Two electrons in an elliptic quantum dot in a magnetic field

Two electrons in a trap with frequencies 1 and 1.2, and a magnetic field of cyclotron frequency 1, have the relative Hamiltonian H = p² + ¼[1.25x² + 1.69y²] − 0.5L + λ/r on ℝ², in oscillator units, with λ = 2 and L the angular momentum. E₁ ≤ E₂ ≤ … are its triplet levels that are odd under inversion.

Bounds, including ρ, are rounded outwards (lower ones down, upper ones up), and the starting bound on E₅ is lowered by a further 0.001. Gaps come from the printed numbers.

At λ = 0 the modes have frequencies ½[√(2.2² + 1²) ∓ √(0.2² + 1²)], so the levels 0.6984(i + ½) + 1.7182(j + ½), with i + j odd, begin with 1.9067 at (1, 0), 2.9265 at (0, 1), 3.3035 at (3, 0), 4.3233 at (2, 1) and 4.7003 at (5, 0). The tangent 2/r ≥ 3/2.05 − r²/2.05³ takes 0.4643 off each squared trap frequency, leaving modes 0.4785 and 1.5108. So E₁ ≥ 2.936 from 1.4634 + 1.5 × 0.4785 + 0.5 × 1.5108 and E₂ ≥ 3.893 from 1.4634 + 3.5 × 0.4785 + 0.5 × 1.5108.

Trial functions are rᵏ exp(ilθ) exp(−0.3r²), with θ the angle from the x axis and |l| ≤ k ≤ D. H sends rᵏ to (l² − k²)rᵏ⁻² + λrᵏ⁻¹ + (1.2k + 1.2 − 0.5l)rᵏ + (0.0625 − 0.11 cos²θ)rᵏ⁺², and between l = −1, 1 and 3, cos²θ has diagonal 1/2, 1/2, 1/2 and couplings 1/4 and 1/4.

Levels rise with λ, and if Eₙ₊₁ ≥ ρ, a state with mean η < ρ and variance σ² proves Eₙ ≥ η − σ²/(ρ − η). So start from E₅ ≥ 4.699, and raise λ while the Ritz value of E₄ (D = 28) stays under that.
λ | Ritz values just below η | η − σ²/(ρ − η) | from here on
0.5 | 2.24, 3.26, 3.52 | 4.6146 − (6.2×10⁻²⁷)/(4.699 − 4.6146) | E₄ ≥ 4.614

At λ = 2, take ρ = 4.614. On the lowest three Ritz vectors, each negative eigenvalue μ of H − ρ against (H − ρ)² gives one of Lehmann's lower bounds ρ + 1/μ, from E₃ down. E₁'s gap is relative to its Coulomb shift 1.25.
D | functions | E₃ | E₂ | E₁ | σ² for E₁ | gap | time
4 | 12 | [4.1942, 4.1985] | [4.07, 4.19] | [3.15725, 3.15799] | 0.00095 | 0.059% | 10 ms
6 | 24 | [4.19519, 4.19532] | [4.1445, 4.1505] | [3.157563, 3.157576] | 1.8×10⁻⁵ | 0.0010% | 10 ms
8 | 40 | [4.1952905, 4.1952941] | [4.14919, 4.14934] | [3.15757041, 3.15757058] | 2.3×10⁻⁷ | 1.4×10⁻⁵% | 20 ms
12 | 84 | [4.195293696, 4.195293698] | [4.149319483, 4.149319512] | [3.157570528, 3.157570529] | 2.0×10⁻¹¹ | 8.0×10⁻⁸% | 40 ms
For E₁ alone, ρ = 3.893 would have served too. E₁'s trial state has weights 0.0132, 0.9679, 0.0187, 0.0002 in l = −1, 1, 3, 5, and under 0.0001 in each other l.